Which excitation classes a density-matrix bound needs: MgH₃⁻, (6e, 7o)

The model geometry is planar D3h, with these bond lengths in Å: each Mg–H 1.81. H is the Coulomb Hamiltonian of 6 electrons in the 7 natural orbitals of a ¹A₁ CASSCF/def2-SVP solution, with 5 inner orbitals (3 a₁, 1 b₁, 1 b₂) kept full. This finite model is defined by its integrals in double precision, and its lower bounds say nothing about the continuum.

Orbitals (C2v labels; main atomic weights; outer means beyond the valence shells):
1 (a₁): σ(Mg–H); H2/H3 1s 48%, Mg 3s 42%
2 (b₂): σ(Mg–H2, Mg–H3); H2/H3 1s 87%, Mg 3p 12%
3 (a₁): σ(Mg–H1); H1 1s 67%, H2/H3 1s 19%
4 (a₁): σ*(Mg–H); Mg 3s 52%, H2/H3 1s 28%
5 (b₂): on Mg; Mg 3p 71%, H2/H3 1s 12%, non-valence 17%
6 (a₁): σ*(Mg–H1); Mg 3p 71%, H1 1s 9%, non-valence 17%
7 (b₁): outer

The determinant Φ with occupations |2220000⟩ lies at −201.2337 hartree. E is H's lowest singlet eigenvalue, in millihartree (mEh) from there, and −E will be called the correlation energy. If operators are sorted by whether each index is filled or empty in Φ, which classes tighten the lower bound?

Energy bounds are rounded outwards (lower ones down, upper ones up). The gaps and percentages that follow come from the printed numbers.

⟨H⟩ is linear in the one- and two-electron density matrices (the moments), so its minimum under conditions that every state obeys is a lower bound, here certified in interval arithmetic. The minimizing moments are called the optimum. With annihilators a, occupations n = a†a and their total N, ⟨B†B⟩ ≥ 0 for any linear combination B of monomials aa (D), a†a† (Q) or a†a (G). For aaa (T1) or a†aa (T2), the three-electron terms cancel in ⟨B†B + BB†⟩ ≥ 0. The moments are spin-invariant, and obey the sum rules ⟨X(N − 6)⟩ = ⟨XS_z⟩ = 0 for X = 1 or a†a.

Full CI (152 ¹A₁ functions) gives a state Ψ with the leading weights |2220000⟩ 0.959, |1121100⟩ 0.0072, |2022000⟩ 0.0037, |2200020⟩ 0.0036, |1211010⟩ 0.0035, |2201010⟩ 0.0033 and occupations 1.979, 1.970, 1.968, 0.036, 0.022, 0.021, 0.005. Ψ proves E ≤ −47.7092 and is numerically exact, so a lower bound's gap to that is its own slack. DQG gives E ≥ −48.242 in 0.2 s, a gap of 0.5328 mEh, or 1.1% of the correlation energy.

Write o for an annihilator on the filled orbitals 1, 2 and 3, and v for one on the empty 4, 5, 6 and 7. The column Φ has ⟨B†B⟩, or ⟨B†B + BB†⟩, in Φ for a monomial B on distinct spin orbitals. Moments are uncertified. Barring one class of monomials from the B of DQG gives:
class | monomials | Φ | E ≥ without it | factor on the gap
oo (D) | C(6,2) = 15 | 1 | −49.601 | ×3.55
ov (D) | 6×8 = 48 | 0 | −48.780 | ×2.01
vv (D) | C(8,2) = 28 | 0 | −49.83 | ×3.98
o†o† (Q) | C(6,2) = 15 | 0 | −48.702 | ×1.86
o†v† (Q) | 6×8 = 48 | 0 | −48.445 | ×1.38
v†v† (Q) | C(8,2) = 28 | 1 | −48.667 | ×1.80
o†o (G) | 6×6 = 36 | 0 | −50.74 | ×5.69
o†v (G) | 6×8 = 48 | 0 | −52.39 | ×8.79
v†o (G) | 8×6 = 48 | 1 | −51.48 | ×7.08
v†v (G) | 8×8 = 64 | 0 | −49.91 | ×4.13

Without vv, the optimum violates D, for example on orbitals 3 [σ(Mg–H1)], 6 [σ*(Mg–H1)] and 7 [outer]. Take B₁ = a₃↓a₃↑, B₂ = a₆↓a₆↑ and B₃ = a₇↓a₇↑.
rounded mean of | Ψ | optimum
B₁†B₁ = n₃↑n₃↓ | 0.979 | 0.981
B₂†B₂ = n₆↑n₆↓ | 0.005 | 0.004
B₃†B₃ = n₇↑n₇↓ | 0.002 | 0.002
B₁†B₂ = a†₃↑a†₃↓a₆↓a₆↑ | −0.060 | −0.064
B₁†B₃ = a†₃↑a†₃↓a₇↓a₇↑ | −0.040 | −0.048
B₂†B₃ = a†₆↑a†₆↓a₇↓a₇↑ | 0.003 | −0.003
For B = B₁ + 6B₂ + 6B₃, the last column gives ⟨B†B⟩ = 0.981 + 36×0.004 + 36×0.002 − 12×0.064 − 12×0.048 − 72×0.003 = −0.363, against 0.247 in Ψ.

Without o†o†, the optimum violates Q, for example on orbitals 1 [σ(Mg–H)], 5 [on Mg] and 6 [σ*(Mg–H1)]. Take B₁ = a†₆↑a†₆↓, B₂ = a†₅↑a†₅↓ and B₃ = a†₁↑a†₁↓.
rounded mean of | Ψ | optimum
B₁†B₁ = (1−n₆↑)(1−n₆↓) = 1 − n₆↑ − n₆↓ + n₆↑n₆↓ | 0.98390 | 0.98400
B₂†B₂ = (1−n₅↑)(1−n₅↓) = 1 − n₅↑ − n₅↓ + n₅↑n₅↓ | 0.98294 | 0.98356
B₃†B₃ = (1−n₁↑)(1−n₁↓) = 1 − n₁↑ − n₁↓ + n₁↑n₁↓ | 0.00352 | 0.00349
B₁†B₂ = a₆↓a₆↑a†₅↑a†₅↓ = a†₅↑a†₅↓a₆↓a₆↑ | 0.00155 | 0.00556
B₁†B₃ = a₆↓a₆↑a†₁↑a†₁↓ = a†₁↑a†₁↓a₆↓a₆↑ | −0.01931 | −0.04065
B₂†B₃ = a₅↓a₅↑a†₁↑a†₁↓ = a†₁↑a†₁↓a₅↓a₅↑ | −0.03125 | −0.04422
For B = B₁ + B₂ + 21B₃, the last column gives ⟨B†B⟩ = 0.98400 + 0.98356 + 441×0.00349 + 2×0.00556 − 42×0.04065 − 42×0.04422 = −0.04677, against 1.39874 in Ψ.

Without o†v, the optimum violates G, for example on orbitals 2 [σ(Mg–H2, Mg–H3)], 3 [σ(Mg–H1)], 5 [on Mg] and 6 [σ*(Mg–H1)]. Take B₁ = a†₅↑a₃↑, B₂ = a†₅↓a₃↓ and B₃ = a†₂↑a₆↑.
rounded mean of | Ψ | optimum
B₁†B₁ = n₃↑(1−n₅↑) = n₃↑ − n₃↑n₅↑ | 0.974 | 0.981
B₂†B₂ = n₃↓(1−n₅↓) = n₃↓ − n₃↓n₅↓ | 0.974 | 0.981
B₃†B₃ = (1−n₂↑)n₆↑ = n₆↑ − n₂↑n₆↑ | 0.002 | 0.010
B₁†B₂ = a†₃↑a₅↑a†₅↓a₃↓ = −a†₃↑a†₅↓a₅↑a₃↓ | 0.000 | 0.000
B₁†B₃ = a†₃↑a₅↑a†₂↑a₆↑ = −a†₂↑a†₃↑a₆↑a₅↑ | −0.003 | −0.104
B₂†B₃ = a†₃↓a₅↓a†₂↑a₆↑ = −a†₂↑a†₃↓a₆↑a₅↓ | −0.015 | −0.102
For B = B₁ + B₂ + 7B₃, the last column gives ⟨B†B⟩ = 0.981 + 0.981 + 49×0.010 + 2×0.000 − 14×0.104 − 14×0.102 = −0.432, against 1.794 in Ψ.

Now add one three-index class to DQG. An eigenvalue is the least value of a condition's mean square over B with coefficients of norm 1, here at the DQG optimum (– if above −10⁻⁵).
class | monomials | Φ | eigenvalue | E ≥ | gap closed
ooo (T1) | C(6,3) = 20 | 1 | – | −48.242 | 0%
oov (T1) | C(6,2)×8 = 120 | 0 | −0.0014 | −48.153 | 17%
ovv (T1) | 6×C(8,2) = 168 | 0 | −0.0014 | −48.087 | 29%
vvv (T1) | C(8,3) = 56 | 1 | – | −48.242 | 0%
o†oo (T2) | 6×C(6,2) = 90 | 0 | −0.00022 | −48.240 | 0.4%
o†ov (T2) | 6×6×8 = 288 | 0 | −0.0010 | −48.124 | 22%
o†vv (T2) | 6×C(8,2) = 168 | 1 | – | −48.242 | 0%
v†oo (T2) | 8×C(6,2) = 120 | 1 | – | −48.242 | 0%
v†ov (T2) | 8×6×8 = 384 | 0 | −0.0019 | −48.056 | 35%
v†vv (T2) | 8×C(8,2) = 224 | 0 | −0.0016 | −48.193 | 9.2%

Within v†ov, the DQG optimum violates T2, for example on orbitals 1 [σ(Mg–H)], 2 [σ(Mg–H2, Mg–H3)], 3 [σ(Mg–H1)], 4 [σ*(Mg–H)], 5 [on Mg] and 6 [σ*(Mg–H1)]. Take B₁ = a†₆↓a₄↑a₃↑, B₂ = a†₆↓a₄↑a₁↑, B₃ = a†₄↓a₆↑a₁↑ and B₄ = a†₆↓a₅↑a₂↑, with {B₁†, B₃} = {B₃†, B₄} = 0 (braces are anticommutators).
rounded mean of | Ψ | DQG
{B₁†, B₁} = n₃↑n₄↑(1−n₆↓) + (1−n₃↑)(1−n₄↑)n₆↓ = n₆↓ + n₃↑n₄↑ − n₃↑n₆↓ − n₄↑n₆↓ | 0.01404 | 0.01300
{B₂†, B₂} = n₁↑n₄↑(1−n₆↓) + (1−n₁↑)(1−n₄↑)n₆↓ | 0.01087 | 0.01196
{B₃†, B₃} = n₁↑(1−n₄↓)n₆↑ + (1−n₁↑)n₄↓(1−n₆↑) | 0.00858 | 0.00553
{B₄†, B₄} = n₂↑n₅↑(1−n₆↓) + (1−n₂↑)(1−n₅↑)n₆↓ | 0.00532 | 0.00368
{B₁†, B₂} = [n₄↑(1−n₆↓) − (1−n₄↑)n₆↓]a†₃↑a₁↑ = (n₄↑ − n₆↓)a†₃↑a₁↑ | −0.00265 | −0.00172
{B₁†, B₄} = [(1−n₆↓) + n₆↓]a†₃↑a†₄↑a₅↑a₂↑ = a†₃↑a†₄↑a₅↑a₂↑ | 0.00307 | 0.00287
{B₂†, B₃} = −[n₁↑ + (1−n₁↑)]a†₄↑a†₄↓a₆↓a₆↑ = −a†₄↑a†₄↓a₆↓a₆↑ | −0.00475 | −0.00557
{B₂†, B₄} = [(1−n₆↓) + n₆↓]a†₁↑a†₄↑a₅↑a₂↑ = a†₁↑a†₄↑a₅↑a₂↑ | 0.00499 | 0.00493
For B = B₁ + 2B₂ + 2B₃ − 3B₄, the last column gives ⟨B†B + BB†⟩ = 0.01300 + 4×0.01196 + 4×0.00553 + 9×0.00368 − 4×0.00172 − 6×0.00287 − 8×0.00557 − 12×0.00493 = −0.01174, against 0.01282 in Ψ. Alone, this 4×4 block gives E ≥ −48.229, closing 2.4% of the gap.

Two classes in the same B also bring their cross terms. The best six of the 21 pairs within T1 or T2:
pair | their separate shares | E ≥ | gap closed
o†vv with v†ov | 0% and 35% | −47.9069 | 63%
oov with ovv | 17% and 29% | −47.969 | 51%
oov with vvv | 17% and 0% | −47.975 | 50%
o†ov with v†oo | 22% and 0% | −48.000 | 45%
o†ov with v†ov | 22% and 35% | −48.000 | 45%
ovv with ooo | 29% and 0% | −48.000 | 45%

Across o†vv and v†ov, the DQG optimum violates T2, for example on orbitals 1 [σ(Mg–H)], 2 [σ(Mg–H2, Mg–H3)], 4 [σ*(Mg–H)], 5 [on Mg] and 6 [σ*(Mg–H1)]. Take B₁ = a†₂↑a₆↑a₅↑, B₂ = a†₆↓a₄↑a₁↓, B₃ = a†₄↓a₆↑a₁↓ and B₄ = a†₆↓a₆↑a₁↓, with {B₁†, B₂} = 0.
rounded mean of | Ψ | DQG
{B₁†, B₁} = (1−n₂↑)n₅↑n₆↑ + n₂↑(1−n₅↑)(1−n₆↑) = n₂↑ − n₂↑n₅↑ − n₂↑n₆↑ + n₅↑n₆↑ | 0.97175 | 0.97875
{B₂†, B₂} = n₁↓n₄↑(1−n₆↓) + (1−n₁↓)(1−n₄↑)n₆↓ | 0.01086 | 0.01203
{B₃†, B₃} = n₁↓(1−n₄↓)n₆↑ + (1−n₁↓)n₄↓(1−n₆↑) | 0.00858 | 0.00560
{B₄†, B₄} = n₁↓n₆↑(1−n₆↓) + (1−n₁↓)(1−n₆↑)n₆↓ | 0.00557 | 0.00445
{B₁†, B₃} = [n₆↑ + (1−n₆↑)]a†₄↓a†₅↑a₂↑a₁↓ = a†₄↓a†₅↑a₂↑a₁↓ | 0.04279 | 0.04457
{B₁†, B₄} = −[n₆↑ + (1−n₆↑)]a†₅↑a†₆↓a₂↑a₁↓ = −a†₅↑a†₆↓a₂↑a₁↓ | −0.01969 | −0.01205
{B₂†, B₃} = −[n₁↓ + (1−n₁↓)]a†₄↑a†₄↓a₆↓a₆↑ = −a†₄↑a†₄↓a₆↓a₆↑ | −0.00475 | −0.00557
{B₂†, B₄} = [n₁↓(1−n₆↓) − (1−n₁↓)n₆↓]a†₄↑a₆↑ = (n₁↓ − n₆↓)a†₄↑a₆↑ | −0.00164 | −0.00042
{B₃†, B₄} = −[n₁↓n₆↑ − (1−n₁↓)(1−n₆↑)]a†₆↓a₄↓ = (1 − n₁↓ − n₆↑)a†₆↓a₄↓ | −0.00394 | −0.00324
For B = B₁ − 8B₂ − 18B₃ − 11B₄, the last column gives ⟨B†B + BB†⟩ = 0.97875 + 64×0.01203 + 324×0.00560 + 121×0.00445 − 36×0.04457 + 22×0.01205 − 288×0.00557 − 176×0.00042 − 396×0.00324 = −0.19902, against 0.79654 in Ψ. Alone, this 4×4 block gives E ≥ −48.237, closing 0.9% of the gap.

Across oov and ovv, the DQG optimum violates T1, for example on orbitals 1 [σ(Mg–H)], 2 [σ(Mg–H2, Mg–H3)], 3 [σ(Mg–H1)], 4 [σ*(Mg–H)], 5 [on Mg] and 6 [σ*(Mg–H1)]. Take B₁ = a₅↑a₄↑a₃↑, B₂ = a₄↑a₃↑a₂↑, B₃ = a₅↑a₃↑a₁↑ and B₄ = a₆↑a₃↑a₂↑.
rounded mean of | Ψ | DQG
{B₁†, B₁} = n₃↑n₄↑n₅↑ + (1−n₃↑)(1−n₄↑)(1−n₅↑) = 1 − n₃↑ − n₄↑ − n₅↑ + n₃↑n₄↑ + n₃↑n₅↑ + n₄↑n₅↑ | 0.00854 | 0.00583
{B₂†, B₂} = n₂↑n₃↑n₄↑ + (1−n₂↑)(1−n₃↑)(1−n₄↑) | 0.00463 | 0.00560
{B₃†, B₃} = n₁↑n₃↑n₅↑ + (1−n₁↑)(1−n₃↑)(1−n₅↑) | 0.00586 | 0.00393
{B₄†, B₄} = n₂↑n₃↑n₆↑ + (1−n₂↑)(1−n₃↑)(1−n₆↑) | 0.00205 | 0.00151
{B₁†, B₂} = [n₃↑n₄↑ − (1−n₃↑)(1−n₄↑)]a†₅↑a₂↑ = −(1 − n₃↑ − n₄↑)a†₅↑a₂↑ | −0.00005 | −0.00086
{B₁†, B₃} = −[n₃↑n₅↑ − (1−n₃↑)(1−n₅↑)]a†₄↑a₁↑ = (1 − n₃↑ − n₅↑)a†₄↑a₁↑ | 0.00000 | 0.00014
{B₁†, B₄} = −[n₃↑ + (1−n₃↑)]a†₄↑a†₅↑a₆↑a₂↑ = −a†₄↑a†₅↑a₆↑a₂↑ | 0.00000 | 0.00037
{B₂†, B₃} = [n₃↑ + (1−n₃↑)]a†₂↑a†₄↑a₅↑a₁↑ = a†₂↑a†₄↑a₅↑a₁↑ | 0.00477 | 0.00459
{B₂†, B₄} = [n₂↑n₃↑ − (1−n₂↑)(1−n₃↑)]a†₄↑a₆↑ = −(1 − n₂↑ − n₃↑)a†₄↑a₆↑ | −0.00113 | −0.00072
{B₃†, B₄} = [n₃↑ + (1−n₃↑)]a†₁↑a†₅↑a₆↑a₂↑ = a†₁↑a†₅↑a₆↑a₂↑ | −0.00242 | −0.00115
For B = B₁ + 3B₂ − 4B₃ − 2B₄, the last column gives ⟨B†B + BB†⟩ = 0.00583 + 9×0.00560 + 16×0.00393 + 4×0.00151 − 6×0.00086 − 8×0.00014 − 4×0.00037 − 24×0.00459 + 12×0.00072 − 16×0.00115 = −0.00253, against 0.01223 in Ψ. Alone, this 4×4 block gains next to nothing.

From the best pair, classes are added according to the eigenvalue that they expose at the last optimum.
added | eigenvalue | spin-adapted operators | E ≥ | gap over −E | DQG gap closed | seconds
o†vv, v†ov | −0.0026 | 210 | −47.9069 | 0.41% | 63% | 0.5
o†oo | −0.00060 | 246 | −47.8438 | 0.28% | 75% | 0.5
o†ov | −0.00024 | 354 | −47.7609 | 0.11% | 90% | 0.8
v†vv | −0.00003 | 442 | −47.7350 | 0.054% | 95% | 1.2
v†oo | −0.00001 | 490 | −47.7120 | 0.0059% | 99.5% | 1.4
ooo, oov, ovv, vvv | not calculated | 637 | −47.7119 | 0.0057% | 99.5% | 2.1

With 33% of the operators, o†vv and v†ov bring 63% of what all of T1 and T2 bring.